Consistent marginals for a spin-½ chain with XXZ, XZ and YY terms

Each site n ∈ ℤ has a spin ½, with Pauli matrices Xₙ, Yₙ, Zₙ, and

H = Σₙ [XₙXₙ₊₁Zₙ₊₂ + 0.5 XₙZₙ₊₁ + 0.75 YₙYₙ₊₁].

Bound the ground-state energy per site, e, by requiring a cluster's density matrix to look translation invariant.

Gaps and percentages come from the printed, rounded numbers, unless stated otherwise.

On sites 1, 2, 3, sharing each term equally among its copies gives

K = X₁X₂Z₃ + (1/4) (X₁Z₂ + X₂Z₃) + (3/8) (Y₁Y₂ + Y₂Y₃),

whose translates add up to H. The lowest of the 8 levels of K is −1.8466. The lowest is a root of 64λ⁴ − 276λ² + 197. So e ≥ −1.8466 (bounds are verified and rounded outwards). Averaged over translations, the true state has the same reduced density matrix (marginal) on sites 1, 2 and on 2, 3, and minimizing ⟨K⟩ under that condition raises the bound to −1.75. To see what matters, each row below requires one more operator to have the same mean on all its copies in the cluster. Each was picked for its gain and simplicity, from up to 13 tried at that step.

operator | copies' means in the previous optimal density matrix | e ≥ | part of the full gain so far
Xₙ | 0.55, 0.00, −0.17 | −1.75 | 100%

The multipliers of these conditions add terms that cancel between translates. Rounded, they give the certificate

K′ = X₁X₂Z₃ + 0.25 X₁Z₂ + 0.25 X₂Z₃ + 0.375 Y₁Y₂ + 0.375 Y₂Y₃ + 0.25 X₁ − 0.25 X₃.

The lowest of the 8 levels of K′ is −1.75. So e ≥ −1.75.

On sites 1…4, equal shares give −1.381, and equal marginals on 1, 2, 3 and on 2, 3, 4 give −1.173.

operator | copies' means in the previous optimal density matrix | e ≥ | part of the full gain so far | lost if only this row is dropped (from unrounded values)
Xₙ | 0.74, 0.38, −0.15, −0.56 | −1.306 | 36% | 49%
YₙXₙ₊₁Yₙ₊₂ | −0.23, 0.35 | −1.273 | 52% | 23%
YₙYₙ₊₁ | −0.67, −0.97, −0.62 | −1.238 | 69% | 33%
XₙXₙ₊₁ | −0.57, −0.03, 0.18 | −1.222 | 76% | 0.9%
XₙZₙ₊₂ | −0.05, −0.22 | −1.218 | 78% | 7%
XₙZₙ₊₁Xₙ₊₂ | 0.40, 0.57 | −1.205 | 85% | 7%
ZₙZₙ₊₁Zₙ₊₂ | −0.54, −0.39 | −1.195 | 89% | 5%

Rounded, the multipliers of these conditions give

K″ = 0.5 X₁X₂Z₃ + 0.5 X₂X₃Z₄ + 0.17 X₁Z₂ + 0.16 X₂Z₃ + 0.17 X₃Z₄ + 0.32 Y₁Y₂ − 0.01 Y₂Y₃ + 0.44 Y₃Y₄ + 0.06 X₁ + 0.23 X₂ − 0.28 X₃ − 0.01 X₄ − 0.12 Y₁X₂Y₃ + 0.12 Y₂X₃Y₄ − 0.01 X₁X₂ + 0.01 X₃X₄ + 0.11 X₁Z₃ − 0.11 X₂Z₄ − 0.17 X₁Z₂X₃ + 0.17 X₂Z₃X₄ − 0.13 Z₁Z₂Z₃ + 0.13 Z₂Z₃Z₄.

The lowest of the 16 levels of K″ is −1.2019. So e ≥ −1.202. The last row's −1.195 uses the multipliers before rounding, and the full −1.173 uses all the conditions, in separate certificates.

Matrix-product states of bond dimension χ give e ≤ −0.958 (χ = 2), −1.032 (χ = 4), −1.058 (χ = 8) and −1.062 (χ = 16 to 32). The best product state found has −0.750, so the correlation energy is about 0.312. The table's three lower bounds impose no condition, equal means for the terms of H, and equal marginals. The gap from the third to −1.062 is given relative to the correlation energy.

cluster | states | no condition | terms of H | marginals | gap | time
1, 2, 3 | 8 | −1.8466 | −1.819 | −1.75 | 221% | 0.3 s
1…4 | 16 | −1.381 | −1.328 | −1.173 | 36% | 0.01 s
1…5 | 32 | −1.228 | −1.202 | −1.169 | 34% | 0.02 s
1…6 | 64 | −1.267 | −1.180 | −1.169 | 34% | 0.1 s
1…7 | 128 | −1.198 | −1.135 | −1.102 | 13% | 3 s

Hence −1.102 ≤ e ≤ −1.062. The lower bound comes from the marginals on sites 1…7, by a separate certificate that is not printed. On sites 1…7, operators outside H close 45% of the gap left at −1.135.

uncertified mean | optimum on 3 spins | on 7 | trial state
XₙXₙ₊₁Zₙ₊₂ | −1.000 | −0.436 | −0.393
XₙZₙ₊₁ | 0.000 | −0.196 | −0.215
YₙYₙ₊₁ | −1.000 | −0.757 | −0.750
Xₙ | 0.000 | 0.075 | 0.088

The optimum has entropy under 0.01 bits on sites 1, 2, 3 but 1.00 on 1, 2, a drop that no translation-invariant state can have. On 1…7 the drop is 0.27 bits.

With coefficient g on O = YₙYₙ₊₁, equal marginals within sites 1…6 and freshly optimized trial states with χ ≤ 16 give:

g | e ≥ | e ≤ | product state | gap | ⟨O⟩ at the optimum | in the trial state
0.375 | −0.890 | −0.806 | −0.625 | 46% | −0.703 | −0.606
0.75 | −1.169 | −1.062 | −0.750 | 34% | −0.781 | −0.753
1.125 | −1.473 | −1.362 | −1.125 | 47% | −0.835 | −0.842
1.5 | −1.794 | −1.689 | −1.500 | 56% | −0.874 | −0.895
2.25 | −2.470 | −2.382 | −2.250 | 67% | −0.924 | −0.946